Nucleation of superconductivity at a surface in a stepped magnetic field

The linearized Ginzburg–Landau operator H = −∂²/∂x² + (−i∂/∂y − A(x))² + V(x) acts in the continuum half-plane, with ∂ψ/∂x = ½ψ at x = 0. The field B = A′ is 0.5 for 0 < x < 1, 0.5 for 1 < x < 2.5 and 1 for x > 2.5, and A(0) = 0. V is 0.5 for 1 < x < 2.5, and otherwise 0. Enclose E, the bottom of the spectrum.

Bounds are rounded outwards (lower ones down, upper ones up), and the least values of G and the parabolas' minima are rounded down. Gaps come from the printed numbers.

Here A = ½x, ½x and x − 1.25 in turn. For ψ = e^(iky)f(x), the potential for f is (A − k)² + V, with lowest level E(k).

From above, take f = 8 + 2x − x² on 0 < x < 4, and 0 elsewhere.
x | ∫f² | ∫f′² | ∫Af² | ∫A²f²
0 to 1 | 376/5 | 4/3 | 1171/60 | 2773/420
1 to 2.5 | 16443/160 | 9/2 | 110727/1280 | ≈77.3704
2.5 to 4 | 4293/160 | 63/2 | 891/20 | ≈76.4483
The best k is ⟨A⟩ ≈ 0.7352, with energy 0.1823 + 0.7833 − 0.5405 + 0.4072 (the last from V and the boundary), so E ≤ 0.833.

At k = 0.6, for any continuous F, expanding ∫(f′ + Ff)² ≥ 0 bounds E(k) by the least of G = F′ − F² + (A − 0.6)² + V.
x | F | G | least
0 to 0.25 | −0.5 + 0.64x | 0.75 + 0.04x − 0.1596x² | 0.750
0.25 to 0.5 | −0.5 + 0.64x | 0.75 + 0.04x − 0.1596x² | 0.730
0.5 to 0.75 | −0.52 + 0.68x | 0.7696 + 0.1072x − 0.2124x² | 0.730
0.75 to 1 | −0.58 + 0.76x | 0.7836 + 0.2816x − 0.3276x² | 0.737
1 to 1.25 | −0.14 + 0.32x | 1.1604 − 0.5104x + 0.1476x² | 0.753
1.25 to 1.5 | −0.19 + 0.36x | 1.1839 − 0.4632x + 0.1204x² | 0.760
1.5 to 1.75 | −0.19 + 0.36x | 1.1839 − 0.4632x + 0.1204x² | 0.742
1.75 to 2 | −0.19 + 0.36x | 1.1839 − 0.4632x + 0.1204x² | 0.738
2 to 2.25 | −0.19 + 0.36x | 1.1839 − 0.4632x + 0.1204x² | 0.739
2.25 to 2.5 | −0.19 + 0.36x | 1.1839 − 0.4632x + 0.1204x² | 0.751
above 2.5 | −1.54 + 0.9x | 1.9509 − 0.928x + 0.19x² | 0.818
The boundary term has the right sign, as F(0) = −0.5 ≥ −0.5, so E(0.6) ≥ 0.730, against an uncertified estimate of 0.765.

Outside −2.5 ≤ k ≤ 3.75, |A − k| ≥ 2.5 for 0 ≤ x ≤ 2.5. Any zero of A − k then has 2.5 magnetic lengths of uniform field on each side. Cut out with Neumann ends, that oscillator starts above 0.98|B|, and the potential is higher everywhere else, so E(k) ≥ 0.98. In between, E(k) − k² is a minimum of functions linear in k, so it's concave and lies above its chords. Fine step potentials bound E(k) at each node:
k | E(k) ≥ | parabola below E back to the last node (rounded) | its minimum
−2.5 | 8.878 | – | –
0.3 | 0.817 | k² − 0.6789k + 0.9307 | 0.817 at 0.3
0.54 | 0.766 | k² − 1.0525k + 1.0428 | 0.765 at 0.53
0.6 | 0.765 | k² − 1.1567k + 1.0990 | 0.764 at 0.578
0.7 | 0.772 | k² − 1.2300k + 1.1430 | 0.764 at 0.62
1 | 0.843 | k² − 1.4633k + 1.3063 | 0.770 at 0.73
1.6 | 0.978 | k² − 2.3750k + 2.2180 | 0.807 at 1.19
2.3 | 0.999 | k² − 3.8700k + 4.6100 | 0.865 at 1.94
3 | 0.999 | k² − 5.3000k + 7.8990 | 0.876 at 2.65
3.75 | 0.999 | k² − 6.7500k + 12.2490 | 0.858 at 3.38
The weakest stretch, 0.54 to 0.6, gives E ≥ 0.764.

Finite elements at k = 0.583 give E ≤ 0.765110. Adding nodes where the bound is weakest, with each E(k) bounded to five places:
nodes | weakest k | lower | gap/max abs(B) | seconds
2 | 1.26 | −5.3 | 6.1 | 0.4
4 | 3.02 | 0.47 | 0.30 | 0.7
7 | 0.63 | 0.707 | 0.058 | 1
11 | 0.57 | 0.765039 | 7.1e-5 | 2
12 | 0.59 | 0.765049 | 6.1e-5 | 2
With 12 nodes, the parabolas stay above the unrounded upper bound outside [0.57, 0.7], so any minimizing k lies there.

At k = 0.583, ⟨x⟩ ≈ 1.15, ⟨(A − k)²⟩ ≈ 0.162 and E″ ≈ 1.2, and the regions hold 0.48202, 0.46364 and 0.05434 of the state (uncertified). The band dips at least 0.234 below the bulk Landau level 1.